Josephson-coupled rotors on a pentagon

Each site has an angle θᵢ of period 2π, with Lᵢ = −i∂/∂θᵢ and θᵢⱼ = θᵢ − θⱼ. Enclose the lowest eigenvalue E₀ of
  (a) H = 3L₁² + 3L₂² + 2L₃² + L₄² + 2L₅² − 8 cos θ₁₂ − 20 cos θ₁₅ − 20 cos θ₂₃ − 40 cos θ₃₄ − 40 cos θ₄₅
  (b) H = 3L₁² + 3L₂² + 3L₃² + 3L₄² + 3L₅² − 60 cos θ₁₂ − 60 cos θ₁₅ − 60 cos θ₂₃ − 60 cos θ₃₄ − 60 cos θ₄₅
  (c) H = 2L₁² + 2L₂² + 2L₃² + 2L₄² + 2L₅² − 40 cos θ₁₂ − 40 cos θ₁₅ − 40 cos θ₂₃ − 40 cos θ₃₄ − 40 cos θ₄₅
  (d) H = L₁² + L₂² + 3L₃² + 2L₄² + 3L₅² − 60 cos θ₁₂ − 60 cos θ₁₅ − 60 cos θ₂₃ − 60 cos θ₃₄ − 60 cos θ₄₅

Bounds are rounded outwards (lower ones down, upper ones up). Percentages come from the rounded numbers as printed.

(a) For positive ψ, the least value of Hψ/ψ is a lower bound (Barta). Take ln ψ = (1/2) cos θ₁₂ + cos θ₁₅ + cos θ₂₃ + 2 cos θ₃₄ + 2 cos θ₄₅. With aᵢⱼ for its coefficients and sᵢ = Σⱼ aᵢⱼ, Lᵢ²ψ/ψ = Σⱼ aᵢⱼ cos θᵢⱼ − (Σⱼ aᵢⱼ sin θᵢⱼ)², and by Cauchy–Schwarz the square is at most sᵢΣⱼ aᵢⱼ sin²θᵢⱼ. The sites have s = 3/2, 3/2, 3, 4, 3. For H = Σ CᵢLᵢ² − Σ Jᵢⱼ cos θᵢⱼ, a bond with cosine c then contributes at least −aᵢⱼ(Cᵢsᵢ + Cⱼsⱼ)(1 − c²) − [Jᵢⱼ − aᵢⱼ(Cᵢ + Cⱼ)]c:
  1–2: −(9/2)(1 − c²) − 5c ≥ −53/9, at c = 5/9
  1–5, 2–3: −(21/2)(1 − c²) − 15c ≥ −111/7, at c = 5/7
  3–4, 4–5: −20(1 − c²) − 34c ≥ −689/20, at c = 17/20
Adding the minima, E₀ ≥ −106.5032.

For an upper bound, take cos⁶(θ₁₅/2) cos⁶(θ₂₃/2) cos¹⁰(θ₃₄/2) cos¹⁰(θ₄₅/2). These bonds form a tree, so their angles are independent. A power n has ⟨cos θ⟩ = n/(n + 1), and adds n²/(8n − 4) to ⟨L²⟩ at each end. A bond outside the tree has the product of these means along its path, as the sines average to 0. So ⟨H⟩ = 5·(9/11) + 5·(9/11) + 3·(25/19) + 3·(25/19) − 8·(6/7)·(10/11)·(10/11)·(6/7) − 20·(6/7) − 20·(6/7) − 40·(10/11) − 40·(10/11) ≤ −95.7939.

Hence −106.5032 ≤ E₀ ≤ −95.7939, a gap of 33% of the trial energy's height above the classical minimum (128 − 95.7939 = 32.2061).

(b) Take ln ψ = (3/2) cos θ₁₂ + (3/2) cos θ₁₅ + (3/2) cos θ₂₃ + (3/2) cos θ₃₄ + (3/2) cos θ₄₅. The sites have s = 3, 3, 3, 3, 3. The bonds give
  1–2, 1–5, 2–3, 3–4, 4–5: −27(1 − c²) − 51c ≥ −613/12, at c = 17/18
Adding the minima, E₀ ≥ −3065/12 ≥ −255.4167.

For an upper bound, take cos¹⁰(θ₁₂/2) cos¹⁰(θ₁₅/2) cos¹⁰(θ₂₃/2) cos¹⁰(θ₄₅/2). So ⟨H⟩ = 6·(25/19) + 6·(25/19) + 6·(25/19) + 6·(25/19) − 60·(10/11) − 60·(10/11) − 60·(10/11) − 60·(10/11)·(10/11)·(10/11)·(10/11) − 60·(10/11) ≤ −227.5836.

Hence −255.4167 ≤ E₀ ≤ −227.5836, a gap of 38% of the trial energy's height above the classical minimum (300 − 227.5836 = 72.4164).

(c) Take ln ψ = (3/2) cos θ₁₂ + (3/2) cos θ₁₅ + (3/2) cos θ₂₃ + (3/2) cos θ₃₄ + (3/2) cos θ₄₅. The sites have s = 3, 3, 3, 3, 3. The bonds give
  1–2, 1–5, 2–3, 3–4, 4–5: −18(1 − c²) − 34c ≥ −613/18, at c = 17/18
Adding the minima, E₀ ≥ −3065/18 ≥ −170.2778.

For an upper bound, take cos¹⁰(θ₁₂/2) cos¹⁰(θ₁₅/2) cos¹⁰(θ₂₃/2) cos¹⁰(θ₄₅/2). So ⟨H⟩ = 4·(25/19) + 4·(25/19) + 4·(25/19) + 4·(25/19) − 40·(10/11) − 40·(10/11) − 40·(10/11) − 40·(10/11)·(10/11)·(10/11)·(10/11) − 40·(10/11) ≤ −151.7224.

Hence −170.2778 ≤ E₀ ≤ −151.7224, a gap of 38% of the trial energy's height above the classical minimum (200 − 151.7224 = 48.2776).

(d) Take ln ψ = 3 cos θ₁₂ + 2 cos θ₁₅ + 2 cos θ₂₃ + (3/2) cos θ₃₄ + (3/2) cos θ₄₅. The sites have s = 5, 5, 7/2, 3, 7/2. The bonds give
  1–2: −30(1 − c²) − 54c ≥ −543/10, at c = 9/10
  1–5, 2–3: −31(1 − c²) − 52c ≥ −1637/31, at c = 26/31
  3–4, 4–5: −(99/4)(1 − c²) − (105/2)c ≥ −105/2, at c = 1
Adding the minima, E₀ ≥ −264.9130.

For an upper bound, take cos²⁰(θ₁₂/2) cos¹⁴(θ₁₅/2) cos¹⁴(θ₂₃/2) cos¹²(θ₄₅/2). So ⟨H⟩ = 2·(100/39) + 4·(49/27) + 4·(49/27) + 5·(36/23) − 60·(20/21) − 60·(14/15) − 60·(14/15) − 60·(14/15)·(20/21)·(14/15)·(12/13) − 60·(12/13) ≤ −243.0033.

Hence −264.9130 ≤ E₀ ≤ −243.0033, a gap of 38% of the trial energy's height above the classical minimum (300 − 243.0033 = 56.9967).